Bounds on the charge gap of a C₁₂H₁₂ non-Kekulé diradical with one hexagon in the Hubbard model

The molecule is C₁₂H₁₂, with the SMILES [CH2]c1cccc([CH2])c1C=CC=C. Its 12 carbons, numbered in that order, have one π orbital each, and the 12 bonds are 1–2–…–7, 8–9–10–11–12, 2–8 and 6–8. The Hamiltonian is H = −t Σ hᵢⱼ + U Σ nᵢ↑nᵢ↓, where hᵢⱼ = Σσ (c†ᵢσ cⱼσ + h.c.) hops along a bond. Here t = 1 and U = 1.5, so energies are in units of t.

E(N) is the lowest energy of this finite lattice model with N π electrons and any spin. We bound Δ = E(13) + E(11) − 2E(12), the model's ionization energy less its electron affinity.

Bounds are rounded outwards (lower ones down, upper ones up). Differences and percentages come from the printed numbers.

The Hückel levels are ±2.2981, ±1.6649, ±1.4142, ±1.2196, ±0.6777 and 0 (twice), so 12 free electrons leave an open shell, with two in the two orbitals at 0. The graph is bipartite, so particle–hole symmetry gives E(13) = E(11) + 1.5.

energy | N = 11 | N = 12 | N = 13 | second difference
free electrons | −14.5490 | −14.5490 | −14.5490 | 0.0000
least interaction energy | 0 | 0 | 1.5 | 1.5
best determinant found (upper bounds) | −10.888 | −10.397 | −9.388 | 0.518
Lanczos vector (upper bounds) | −11.327 | −10.800 | −9.827 | 0.446

The Lanczos vectors have spins 1/2, 1 and 1/2. To prove Δ > 0, lower bounds on E(11) and E(13) must add up to more than 2×(−10.800) = −21.600. For each N we minimize ⟨H⟩ over moments for which ⟨A†B⟩ is a positive semidefinite matrix and ⟨A†(Σnᵢ − N)⟩ = 0, averaging over the symmetry (1↔7, 2↔6, 3↔5), and verify the dual solution in interval arithmetic. For N = 11 and 13 every multiplet has a member with total Sᶻ = ½, so that is fixed too. Rung 0 draws A and B from 1, cᵢσ, nᵢ, nᵢ↑nᵢ↓, cᵢ↑cᵢ↓ and the spins Sᵢ, and each later rung adds a family, all together with adjoints, spin-rotated images and i ↔ j.

rung | added | most moments | seconds | E(11) ≥ | E(12) ≥ | E(13) ≥ | Δ ≥ | Δ ≤
0 | – | 564 | 1.1 | −14.550 | −14.550 | −13.050 | −6.000 | 7.946
1 | nᵢ↓cᵢ↑ on the 12 atoms | 810 | 1.9 | −11.823 | −11.348 | −10.323 | −0.546 | 1.542
2 | Sᶻᵢcⱼ↑ + S⁻ᵢcⱼ↓ on the 12 bonds | 1660 | 7.5 | −11.577 | −11.019 | −10.077 | −0.054 | 0.884
3 | Sᶻᵢcₖ↑ + S⁻ᵢcₖ↓ on the 15 pairs i, k two bonds apart | 3435 | 48 | −11.487 | −10.959 | −9.987 | 0.126 | 0.764

Rung 3 is the first to prove Δ > 0. By the last, 12 electrons are favoured over both 11 and 13 for every chemical potential between −10.800 + 11.487 = 0.687 and −9.987 + 10.800 = 0.813. The last brackets on the three energies are 0.160, 0.159 and 0.160 wide, which makes that on Δ 0.638 wide, or 143% of the trial states' |Δ|.

Rung 2 gives these bounds when it is told less about the sector.

rung 2 with | E(11) ≥ | E(12) ≥ | E(13) ≥ | Δ ≥ | Δ ≤
no condition on Sᶻ | −11.626 | −11.019 | −10.126 | −0.152 | 0.884
only ⟨Σnᵢ⟩ = N | −11.626 | −11.019 | −10.126 | −0.152 | 0.884

These are some of the last rung's uncertified moments, with the symmetry-averaged trial states' in brackets.

moment | N = 11 | N = 12 | N = 13
⟨n₁⟩ | 0.871 (0.863) | 1.000 (1.000) | 1.129 (1.137)
⟨n₂⟩ | 0.948 (0.962) | 1.000 (1.000) | 1.052 (1.038)
⟨n₃⟩ | 0.917 (0.982) | 1.000 (1.000) | 1.083 (1.018)
⟨n₄⟩ | 0.951 (0.980) | 1.000 (1.000) | 1.049 (1.020)
⟨n₈⟩ | 0.896 (0.824) | 1.000 (1.000) | 1.104 (1.176)
⟨n₉⟩ | 0.929 (0.933) | 1.000 (1.000) | 1.071 (1.067)
⟨n₁₀⟩ | 0.892 (0.832) | 1.000 (1.000) | 1.108 (1.168)
Σ⟨nᵢ↑nᵢ↓⟩ | 1.671 (1.818) | 2.058 (2.159) | 2.671 (2.818)

For other values of U rung 2 gives:

U | E(11) | E(12) | E(13) | Δ ≥ | trial Δ | Δ ≤
1 | [−12.436, −12.290] | [−12.078, −11.936] | [−11.436, −11.290] | 0.000 | 0.292 | 0.576
2 | [−10.823, −10.470] | [−10.077, −9.776] | [−8.823, −8.470] | −0.094 | 0.612 | 1.214
4 | [−8.651, −7.945] | [−7.277, −6.720] | [−4.651, −3.945] | 0.138 | 1.550 | 2.664
8 | [−6.494, −5.542] | [−4.418, −3.838] | [1.506, 2.458] | 2.688 | 4.592 | 5.752
16 | [−4.928, −3.976] | [−2.368, −1.998] | [11.072, 12.024] | 10.140 | 12.044 | 12.784